Two electrons in an oblate quantum dot

Two electrons in a trap with frequencies 1, 1 and 2 have the relative Hamiltonian H = p² + ¼[x² + y² + 4z²] + λ/r on ℝ³, in oscillator units, with λ = 20. E₁ ≤ E₂ ≤ … are its triplet levels that are odd in z, with angular momentum 0 about that axis.

Bounds, including ρ, are rounded outwards (lower ones down, upper ones up). Gaps come from the printed numbers.

At λ = 0, the levels 2(i + ½) + (j + 1), with i odd and j = 0, 2, …, begin with 4 at (1, 0), 6 at (1, 2), 8 at (1, 4), 8 at (3, 0), 10 at (1, 6), 10 at (3, 2), 12 at (1, 8), 12 at (3, 4), 12 at (5, 0) and 14 at (1, 10). The tangent 20/r ≥ 30/3.46 − 10r²/3.46³ takes 0.96568 off each squared trap frequency, leaving modes 1.7419 and 0.1853. So E₁ ≥ 11.468 from 8.6705 + 1.5 × 1.7419 + 1 × 0.1853 and E₂ ≥ 11.839 from 8.6705 + 1.5 × 1.7419 + 3 × 0.1853.

Trial functions are rᵏ Y(l, m = 0) exp(−0.35r²), with θ the angle from the z axis and |l| ≤ k ≤ D. H sends rᵏ to [l(l + 1) − k(k + 1)]rᵏ⁻² + λrᵏ⁻¹ + (1.4k + 2.1)rᵏ + (−0.24 + 0.75 cos²θ)rᵏ⁺², and between l = 1, 3 and 5, cos²θ has diagonal 3/5, 23/45, 59/117 and couplings √(12/175) and √(400/6237).

Levels rise with λ, and if Eₙ₊₁ ≥ ρ, a state with mean η < ρ and variance σ² proves Eₙ ≥ η − σ²/(ρ − η). So start from E₁₀ ≥ 14, and raise λ while the Ritz value of E₉ (D = 28) stays under that.
λ | Ritz values just below η | η − σ²/(ρ − η) | from here on
4 | 11.35, 11.68, 13.22, 13.44 | 13.8567 − (2.7×10⁻⁸)/(14 − 13.8567) | E₉ ≥ 13.856
5 | 10.48, 11.68, 12.09, 13.52 | 13.7886 − (1.4×10⁻⁷)/(13.856 − 13.7886) | E₈ ≥ 13.788
5.5 | 10.09, 10.71, 11.84, 12.29 | 13.6641 − (5.7×10⁻⁸)/(13.788 − 13.6641) | E₇ ≥ 13.664
8.5 | 9.73, 11.19, 11.95, 12.81 | 13.4606 − (1.6×10⁻⁸)/(13.664 − 13.4606) | E₆ ≥ 13.46
10 | 8.87, 10.32, 11.73, 12.52 | 13.2909 − (1.1×10⁻⁸)/(13.46 − 13.2909) | E₅ ≥ 13.29
12 | 9.61, 11.07, 12.43 | 13.2346 − (1.7×10⁻⁹)/(13.29 − 13.2346) | E₄ ≥ 13.234
14 | 10.29, 11.78 | 13.1296 − (2.3×10⁻⁹)/(13.234 − 13.1296) | E₃ ≥ 13.129
17.5 | 11.42 | 12.9508 − (4.7×10⁻¹⁰)/(13.129 − 12.9508) | E₂ ≥ 12.95

At λ = 20, take ρ = 12.95. The same inequality, Temple's, now bounds E₁ from the unrounded η and σ². E₁'s gap is relative to its Coulomb shift 8.18.
D | functions | E₁ | σ² for E₁ | gap | time
4 | 6 | ≤ 12.957 | 2.0 | – | 6 ms
6 | 12 | [10.78, 12.40] | 0.90 | 20% | 9 ms
8 | 20 | [11.81, 12.23] | 0.29 | 5.1% | 10 ms
12 | 42 | [12.163, 12.177] | 0.010 | 0.17% | 20 ms
16 | 72 | [12.17524, 12.17541] | 0.00013 | 0.0021% | 40 ms
24 | 156 | [12.175399036, 12.175399043] | 4.2×10⁻⁹ | 8.6×10⁻⁸% | 0.10 s
Neither 6 nor 11.839 could have served as Temple's ρ for E₁. E₁'s trial state has weights 0.3115, 0.4626, 0.1818, 0.0380, 0.0054, 0.0006 in l = 1, 3, 5, 7, 9, 11, and under 0.0001 in each other l.